Testing a local energy checked on a grid for a quartic single well

(a) A particle on the line has H = −d²/dx² + V with V = 4x⁴ + x³/2 − x/2 (ħ²/2m = 1). E₀ is its lowest energy. Let C be the least value of Hξ/ξ at x = −1, 0 and 1, where ξ > 0 has −ξ′/ξ = 2x. Prove or refute the claim E₀ ≥ C.
(b) As in (a), with V = 9x⁴ + x³/2 − x/2 and −ξ′/ξ = 3x.

Bounds are rounded outwards (lower ones down, upper ones up). Gaps and percentages come from the rounded numbers as printed.

(a) The local energy is 4x⁴ + x³/2 − x/2 + 2 − 4x², with the values
  x = −1: 4 − 1/2 − 4 + 1/2 + 2 = 2
  x = 0: 2
  x = 1: 4 + 1/2 − 4 − 1/2 + 2 = 2
so C = 2. But at x = 1/2 it is 1/4 + 1/16 − 1 − 1/4 + 2 = 17/16, which is lower, so Barta's inequality with ξ does not give C.

Take ψ = φ = e^(−x²), so that ψ′/φ = −2x. Averaging over the normalized φ², x is Gaussian with mean 0 and variance 1/4, so ⟨x⟩ = 0, ⟨x²⟩ = 1/4, ⟨x³⟩ = 0 and ⟨x⁴⟩ = 3/16. Then
  kinetic = ⟨4x²⟩ = 1
  potential = ⟨4x⁴ + x³/2 − x/2⟩ = 3/4
and E₀ ≤ 1 + 3/4 = 7/4 = 1.75. That is less than C, so the claim is false.

A valid lower bound. For real W(x), integrating ‖ψ′ + Wψ‖² by parts gives H = A†A + U, with A = d/dx + W and U = V + W′ − W². As A†A ≥ 0, E₀ ≥ inf U, and a number lies under U if the difference can be written with no negative term. With W = ax, U = 4x⁴ + x³/2 − a²x² − x/2 + a, and inf U is largest near a = 1.58. For W = 3x/2,
  W′ = 3/2 and W² = 9x²/4
  U = 4x⁴ + x³/2 − 9x²/4 − x/2 + 3/2
  U − 29/30 = 4x⁴ + x³/2 − 9x²/4 − x/2 + 8/15 = 4(x² + x/16 − 1/3)² + (5/16)(x − 8/15)² + 17x²/192 ≥ 0
so E₀ ≥ 29/30 > 0.96.

So 0.96 ≤ E₀ ≤ 1.75, a gap of 44% of the zero-point energy (1.78). Numerically (uncertified) E₀ ≈ 1.680. On the same scale the lower bound misses it by 40%, and the upper by 3.9%. C = 2 lies above the numerical E₀ by 18% of that scale.

(b) The local energy is 9x⁴ + x³/2 − x/2 + 3 − 9x², with the values
  x = −1: 9 − 1/2 − 9 + 1/2 + 3 = 3
  x = 0: 3
  x = 1: 9 + 1/2 − 9 − 1/2 + 3 = 3
so C = 3. But at x = 1/2 it is 9/16 + 1/16 − 9/4 − 1/4 + 3 = 9/8, which is lower, so Barta's inequality with ξ does not give C.

Take ψ = φ = e^(−3x²/2), so that ψ′/φ = −3x. Averaging over the normalized φ², x is Gaussian with mean 0 and variance 1/6, so ⟨x⟩ = 0, ⟨x²⟩ = 1/6, ⟨x³⟩ = 0 and ⟨x⁴⟩ = 1/12. Then
  kinetic = ⟨9x²⟩ = 3/2
  potential = ⟨9x⁴ + x³/2 − x/2⟩ = 3/4
and E₀ ≤ 3/2 + 3/4 = 9/4 = 2.25. That is less than C, so the claim is false.

A valid lower bound. With W = ax, U = 9x⁴ + x³/2 − a²x² − x/2 + a, and inf U is largest near a = 2.06. For W = 2x,
  W′ = 2 and W² = 4x²
  U = 9x⁴ + x³/2 − 4x² − x/2 + 2
  U − 4/3 = 9x⁴ + x³/2 − 4x² − x/2 + 2/3 = 9(x² + x/36 − 1/4)² + (27/80)(x − 5/9)² + 7x²/45 ≥ 0
so E₀ ≥ 4/3 > 1.33.

So 1.33 ≤ E₀ ≤ 2.25, a gap of 40% of the zero-point energy (2.29). Numerically (uncertified) E₀ ≈ 2.203. On the same scale the lower bound misses it by 38%, and the upper by 2.1%. C = 3 lies above the numerical E₀ by 35% of that scale.